Casimir inequalities for the spin-½ Heisenberg asymmetric sawtooth chain

Each cell n ∈ ℤ has spins aₙ and bₙ of length ½ (ħ = 1), and

H = Σₙ [2 aₙ·bₙ + 3 bₙ·aₙ₊₁ − 2 aₙ·aₙ₊₁].

Bound the ground-state energy per cell, e, in exact rationals by adding angular momenta.

Bounds and percentage ranges are rounded outwards (lower ends down, upper ends up). The gap and percentages come from the printed bounds.

Averaged over n, let x = ⟨aₙ·bₙ⟩, y = ⟨bₙ·aₙ₊₁⟩ and z = ⟨aₙ·aₙ₊₁⟩, so that e = 2x + 3y − 2z. A block here is two groups of spins, with one coupling inside each and one between them. The pairs in a group of total length A add up to [A(A + 1) − Σs(s + 1)]/2, and groups of lengths A ≥ B have a scalar product in [−B(A + 1), AB]. A block's lowest level is a linear inequality on the means, and a linear program combines these.

Single bonds give x ≥ −3/4, y ≥ −3/4 and z ≤ 1/4, so e ≥ −3/2 − 9/4 − 1/2 = −17/4 = −4.25.

Blocks of three spins:
- b₁·(a₁ + a₂) ≥ −½×(1 + 1), so x + y ≥ −1 (the last optimum had −3/2).
Then e = 2(x + y) + y − 2z ≥ −2 − 3/4 − 1/2 = −13/4 = −3.25. An optimal point is x = −1/4, y = −3/4, z = 1/4. Such blocks of four, five or six gain nothing in x, y and z alone.

All two-group blocks of up to six among seven consecutive spins (ordered a₁, b₁, a₂, …), with 12 unknowns, stay at −13/4.

From above, take products of blocks in which two groups at full length are coupled to their least total spin. The projection theorem gives the moments, and a bond between blocks has their product. Periods of 1, 2, 3 and 4 cells were searched.
- Single spins, repeated every cell: point a₁ up and b₁ down. Then x = −1/4, y = −1/4 and z = 1/4, so e ≤ −7/4 = −1.75.
- Pairs, repeated every cell: couple b₁ with a₂ to a singlet, so that ⟨b₁·a₂⟩ = −3/4. Then x = 0, y = −3/4 and z = 0, so e ≤ −9/4 = −2.25.
- Up to five spins: nothing lower was found.

Numerically, weighted clusters of 13 spins certify e ≥ −2.7224 (4 s for the best cluster tried), and a matrix-product state of bond dimension 32 certifies e ≤ −2.7158 (0.5 s). The gap between the rational bounds −13/4 and −9/4 is 1.00, about 37% of |e| ≈ 2.7158. By the numerical bounds, the rational lower bound's own error is 52 to 54% of that gap.

The matrix-product state has x = −0.263, y = −0.612 and z = 0.177 (uncertified). Its excess over −13/4 is the sum of each inequality's slack times its multiplier:

inequality | slack | multiplier | product
x + y ≥ −1 | 0.125 | 2 | 0.250
y ≥ −3/4 | 0.138 | 1 | 0.138
z ≤ 1/4 | 0.073 | 2 | 0.146

These products, from the rounded means, add up to 0.534.